Bounding H² instead of H: eight Majorana fermions with six couplings

The γᵢ are Hermitian, with γᵢγⱼ + γⱼγᵢ = 2δᵢⱼ, and act on 16 states, of both fermion parities. A string is a Hermitian product such as iγ₁γ₂, and squares to 1. Enclose the lowest eigenvalue E₀ of
  (a) H = 4iγ₂γ₅ + γ₁γ₂γ₇γ₈ − 3γ₂γ₃γ₆γ₈ − 3γ₂γ₄γ₅γ₇ + 3γ₂γ₄γ₆γ₇ − 3γ₃γ₅γ₆γ₈
  (b) H = −3iγ₂γ₅ − 4γ₁γ₂γ₇γ₈ + 3γ₂γ₃γ₆γ₈ − 3γ₂γ₄γ₅γ₇ − 3γ₂γ₄γ₆γ₇ + 4γ₃γ₅γ₆γ₈

Bounds, including intermediate ones, are rounded outwards (lower ones down, upper ones up). Percentages come from the rounded numbers as printed.

(a) A sum Σ aP of mutually anticommuting strings squares to Σ a², so it is at least −√(Σ a²). Splitting the terms into such groups,
  4iγ₂γ₅ + 3γ₂γ₄γ₆γ₇ − 3γ₃γ₅γ₆γ₈ ≥ −√(16 + 9 + 9) = −√34
  −3γ₂γ₄γ₅γ₇ − 3γ₂γ₃γ₆γ₈ ≥ −√(9 + 9) = −3√2
  γ₁γ₂γ₇γ₈ ≥ −1
and E₀ ≥ −1 − 3√2 − √34 ≥ −11.0736.

In H², only commuting pairs leave cross terms:
  2(4iγ₂γ₅)(−3γ₂γ₄γ₅γ₇) = −24iγ₄γ₇
  2(γ₁γ₂γ₇γ₈)(−3γ₂γ₃γ₆γ₈) = −6γ₁γ₃γ₆γ₇
  2(γ₁γ₂γ₇γ₈)(−3γ₂γ₄γ₅γ₇) = 6γ₁γ₄γ₅γ₈
  2(γ₁γ₂γ₇γ₈)(3γ₂γ₄γ₆γ₇) = −6γ₁γ₄γ₆γ₈
  2(−3γ₂γ₃γ₆γ₈)(3γ₂γ₄γ₆γ₇) = 18γ₃γ₄γ₇γ₈
So H² = 53 − 24iγ₄γ₇ − 6γ₁γ₃γ₆γ₇ + 6γ₁γ₄γ₅γ₈ − 6γ₁γ₄γ₆γ₈ + 18γ₃γ₄γ₇γ₈.

Grouping again,
  −24iγ₄γ₇ − 6γ₁γ₃γ₆γ₇ + 6γ₁γ₄γ₅γ₈ ≤ √(576 + 36 + 36) = 18√2
  −6γ₁γ₄γ₆γ₈ + 18γ₃γ₄γ₇γ₈ ≤ 24 (term by term)
Thus H² ≤ 77 + 18√2 and E₀ ≥ −10.1221.

Squaring once more helps. B = H² − 53 has B² = 1008 + 864iγ₃γ₈ + 72γ₃γ₄γ₇γ₈ − 216γ₁γ₄γ₆γ₈ + 216γ₁γ₃γ₅γ₇ − 216γ₁γ₃γ₆γ₇, where
  216γ₁γ₃γ₅γ₇ − 216γ₁γ₃γ₆γ₇ + 864iγ₃γ₈ ≤ √(46656 + 46656 + 746496) = 648√2
  −216γ₁γ₄γ₆γ₈ + 72γ₃γ₄γ₇γ₈ ≤ 288 (term by term)
so B ≤ 47.0363 and E₀ ≥ −10.0019.

For an upper bound, start from the uniform mixture with γ₂γ₄γ₆γ₇ = γ₁γ₂γ₇γ₈ = −1, γ₂γ₃γ₆γ₈ = 1. With c = cos θ and s = sin θ, U = exp(iθG/2) has U†PU = cP + i·sPG if P anticommutes with G. Apply U in turn for
  G = γ₃γ₅γ₆γ₈, c₁ = 15/17, s₁ = −8/17
  G = iγ₂γ₅, c₂ = 12/13, s₂ = −5/13
  G = iγ₅γ₆, c₃ = 12/13, s₃ = 5/13
Only products of the fixed strings have nonzero means in the starting state, so ⟨iγ₂γ₅⟩ = s₁c₃ = −96/221, ⟨γ₁γ₂γ₇γ₈⟩ = −c₁c₂ = −180/221, ⟨γ₂γ₃γ₆γ₈⟩ = c₁c₂c₃ = 2160/2873, ⟨γ₂γ₄γ₅γ₇⟩ = c₁c₂s₃ = 900/2873, ⟨γ₂γ₄γ₆γ₇⟩ = −c₁c₂c₃ = −2160/2873, ⟨γ₃γ₅γ₆γ₈⟩ = −c₁s₂ = 75/221. This gives ⟨H⟩ = 4·(−96/221) − 180/221 − 3·(2160/2873) − 3·(900/2873) + 3·(−2160/2873) − 3·(75/221) ≤ −9.0208.

Hence −10.0019 ≤ E₀ ≤ −9.0208, a gap of 11% of the trial energy's depth below the spectrum's mean (at 0). Numerically (uncertified) E₀ ≈ −9.9245, so the upper bound has 92% of the slack.

(b) Grouping the terms,
  −3iγ₂γ₅ + 4γ₃γ₅γ₆γ₈ − 4γ₁γ₂γ₇γ₈ ≥ −√(9 + 16 + 16) = −√41
  −3γ₂γ₄γ₅γ₇ − 3γ₂γ₄γ₆γ₇ ≥ −√(9 + 9) = −3√2
  3γ₂γ₃γ₆γ₈ ≥ −3
and E₀ ≥ −3 − 3√2 − √41 ≥ −13.6458.

The cross terms are
  2(−3iγ₂γ₅)(−3γ₂γ₄γ₅γ₇) = 18iγ₄γ₇
  2(−4γ₁γ₂γ₇γ₈)(3γ₂γ₃γ₆γ₈) = −24γ₁γ₃γ₆γ₇
  2(−4γ₁γ₂γ₇γ₈)(−3γ₂γ₄γ₅γ₇) = −24γ₁γ₄γ₅γ₈
  2(−4γ₁γ₂γ₇γ₈)(−3γ₂γ₄γ₆γ₇) = −24γ₁γ₄γ₆γ₈
  2(3γ₂γ₃γ₆γ₈)(−3γ₂γ₄γ₆γ₇) = 18γ₃γ₄γ₇γ₈
So H² = 68 + 18iγ₄γ₇ − 24γ₁γ₃γ₆γ₇ − 24γ₁γ₄γ₅γ₈ − 24γ₁γ₄γ₆γ₈ + 18γ₃γ₄γ₇γ₈.

Grouping again,
  18iγ₄γ₇ − 24γ₁γ₃γ₆γ₇ − 24γ₁γ₄γ₅γ₈ ≤ √(324 + 576 + 576) = 6√41
  −24γ₁γ₄γ₆γ₈ + 18γ₃γ₄γ₇γ₈ ≤ 42 (term by term)
Thus H² ≤ 110 + 6√41 and E₀ ≥ −12.1828.

Squaring once more helps. B = H² − 68 has B² = 2376 − 648iγ₃γ₈ + 1152γ₃γ₄γ₇γ₈ − 864γ₁γ₄γ₆γ₈ − 864γ₁γ₃γ₅γ₇ − 864γ₁γ₃γ₆γ₇, where
  −864γ₁γ₃γ₅γ₇ − 864γ₁γ₃γ₆γ₇ − 648iγ₃γ₈ ≤ √(746496 + 746496 + 419904) = 216√41
  −864γ₁γ₄γ₆γ₈ + 1152γ₃γ₄γ₇γ₈ ≤ 2016 (term by term)
so B ≤ 75.994 and E₀ ≥ −11.9998.

For an upper bound, start from the uniform mixture with γ₂γ₄γ₆γ₇ = γ₁γ₂γ₇γ₈ = 1, γ₂γ₃γ₆γ₈ = −1. Apply U in turn for
  G = iγ₂γ₅, c₁ = 12/13, s₁ = −5/13
  G = iγ₅γ₆, c₂ = 15/17, s₂ = −8/17
  G = γ₁γ₅γ₇γ₈, c₃ = 24/25, s₃ = −7/25
Then ⟨iγ₂γ₅⟩ = −c₁s₃ = 84/325, ⟨γ₁γ₂γ₇γ₈⟩ = c₁c₃ = 288/325, ⟨γ₂γ₃γ₆γ₈⟩ = −c₁c₂c₃ = −864/1105, ⟨γ₂γ₄γ₅γ₇⟩ = −c₁s₂ = 96/221, ⟨γ₂γ₄γ₆γ₇⟩ = c₁c₂c₃ = 864/1105, ⟨γ₃γ₅γ₆γ₈⟩ = s₁ = −5/13. This gives ⟨H⟩ = −3·(84/325) − 4·(288/325) + 3·(−864/1105) − 3·(96/221) − 3·(864/1105) + 4·(−5/13) ≤ −11.8530.

Hence −11.9998 ≤ E₀ ≤ −11.8530, a gap of 1.2% of the trial energy's depth below the spectrum's mean (at 0). Numerically E₀ ≈ −11.9417, so the upper bound has 60% of the slack.